Enclosing the natural occupation numbers of OCSe

OCSe is linear, in the order O–C–Se along z. It has O–C = 1.16 Å and C–Se = 1.72 Å. Ĥ is the Coulomb Hamiltonian of 16 electrons (32 more are frozen) in 11 orbitals: 9σ² 10σ² 11σ² 4π⁴ 12σ² 5π⁴ of Hartree–Fock (RHF) in cc-pVDZ, and the lowest 3 of the 4 virtual combinations closest to the STO-3G space. Its rounded integrals define a finite-basis problem, not the continuum one. Energies are in mEh, with totals counted from E(RHF) = −2512.562 Eh. The Fock levels are 9σ −1517 (66% on O), 10σ −1025 (57% on Se), 11σ −786 (82% on O), 4π −656 (64% on O), 12σ −611 (69% on Se), 5π −384 (83% on Se), 6π 187 (62% on C) and 13σ 292 (58% on Se). Percentages are uncertified weights of orbitals on atoms and, below, of vectors in excitations i → a of the RHF determinant (only the largest are listed).

ψ is the lowest of 2377 ¹A₁ states (in C₂v), and n₁ ≥ … ≥ n₁₁ are the eigenvalues of its spin-summed one-electron density matrix. Given sharp floors L under its energy and β under the next level, bound them from the energies E and occupations of trial states φ: configuration interaction truncated by excitation rank. Bounds are rounded outwards. Widths are taken from the printed bounds; other table entries, intermediate steps and diagnostics use unrounded values.

As an exception, sums of occupations come from their rounded bounds. The margin (±) from Weyl's inequality is rounded up.

The second ¹A₁ level (84% 5π → 6π), rounded down, is β = 139. A verified Cholesky factorization of Ĥ − β plus a rank-one term proves that only ψ lies below it (this step needs the whole matrix, and is not timed below). A converged Temple bound gives L ≈ −111.328. By Eckart, the angle between φ and ψ has sin²θ ≤ (E − L)/(β − L). Half of any orbital's occupation is a probability, sin²α, and no measurement separates two states by more than their angle, so α moves by at most θ. By min–max this holds for each n_k.

CISDT lies 3.8594 above L, so θ ≤ arcsin √(3.8594/250.328) ≈ 0.1245. Its n₉ = 0.0646 has α = 0.1807, so ψ's lies between 2 sin²(0.1807 − θ) and 2 sin²(0.1807 + θ), in [0.006, 0.181]. Its n₈ = 1.9606 has α = 1.4299, so ψ's lies between 2 sin²(1.4299 − θ) and 2 sin²(1.4299 + θ), in [1.862, 2]. Weyl's inequality with the trace distance gives only n₉ = 0.0646 ± 0.249, which does not even prove it positive. The last column divides by the uncertified true n₉ = 0.0709.
φ | dimension | ms to find φ | E − L | θ ≤ | true θ (uncertified) | n₈ of φ | of ψ | n₉ of φ | of ψ | width/n₉
RHF | 1 | <0.1 | 111 | 0.731 | 0.30 | 2 | [1.110, 2] | 0 | [0, 0.890] | 13
CISD | 97 | 1 | 12.1 | 0.222 | 0.089 | 1.9698 | [1.771, 2] | 0.0487 | [0, 0.274] | 3.9
CISDT | 449 | 17 | 3.86 | 0.125 | 0.043 | 1.9606 | [1.862, 2] | 0.0646 | [0.006, 0.181] | 2.5
CISDTQ | 1281 | 320 | 0.316 | 0.0356 | 0.011 | 1.9580 | [1.935, 1.976] | 0.0701 | [0.046, 0.099] | 0.75
CISDTQ5 | 2049 | 1800 | 0.0288 | 0.0108 | 0.0029 | 1.9577 | [1.951, 1.964] | 0.0708 | [0.063, 0.079] | 0.23

With CISDTQ5's θ ≤ 0.0108:
occupation | φ's natural orbital | in φ | α | in ψ
n₁ | 83% 9σ | 1.9993 | 1.5517 | [1.9982, 1.9999]
n₂ | 72% 10σ | 1.9980 | 1.5389 | [1.9963, 1.9992]
n₃ | 72% 11σ | 1.9936 | 1.5144 | [1.9910, 1.9959]
n₄, n₅ | 78% 5π | 1.9734 | 1.4553 | [1.9682, 1.9782]
n₆ | 71% 12σ | 1.9711 | 1.4502 | [1.965, 1.976]
n₇, n₈ | 78% 4π | 1.9577 | 1.4248 | [1.951, 1.964]
n₉, n₁₀ | 100% 6π | 0.0708 | 0.1893 | [0.063, 0.079]
n₁₁ | 100% 13σ | 0.0343 | 0.1313 | [0.028, 0.041]

The weak occupations, from n₉ on, add up to [0.154, 0.199], while 16 less the others gives [0.144, 0.212]. Between 0.02 and 1.98, a common rule for choosing active orbitals, lie n₄ to n₁₁, and provably no others. Lowering L by 0.1 would widen n₉ to [0.054, 0.089], by 1 to [0.031, 0.126] and by 10 to [0, 0.285].

Varying C–Se, with new orbitals, CISDTQ5 gives:
C–Se | E − L | β − L | θ ≤ | n₈ of φ | of ψ | n₉ of φ | of ψ
1.50 Å | 0.0167 | 292 | 0.00756 | 1.9615 (5π) | [1.9572, 1.9656] | 0.0647 (6π) | [0.059, 0.071]
1.72 Å | 0.0288 | 250 | 0.0108 | 1.9577 (4π) | [1.951, 1.964] | 0.0708 (6π) | [0.063, 0.079]
2.00 Å | 0.0338 | 212 | 0.0127 | 1.9526 (4π) | [1.944, 1.961] | 0.0734 (6π) | [0.064, 0.084]
2.30 Å | 0.0266 | 196 | 0.0117 | 1.9494 (4π) | [1.941, 1.957] | 0.0703 (6π) | [0.061, 0.080]
2.80 Å | 0.0422 | 79 | 0.0232 | 1.9505 (4π) | [1.935, 1.964] | 0.0895 (13σ) | [0.071, 0.110]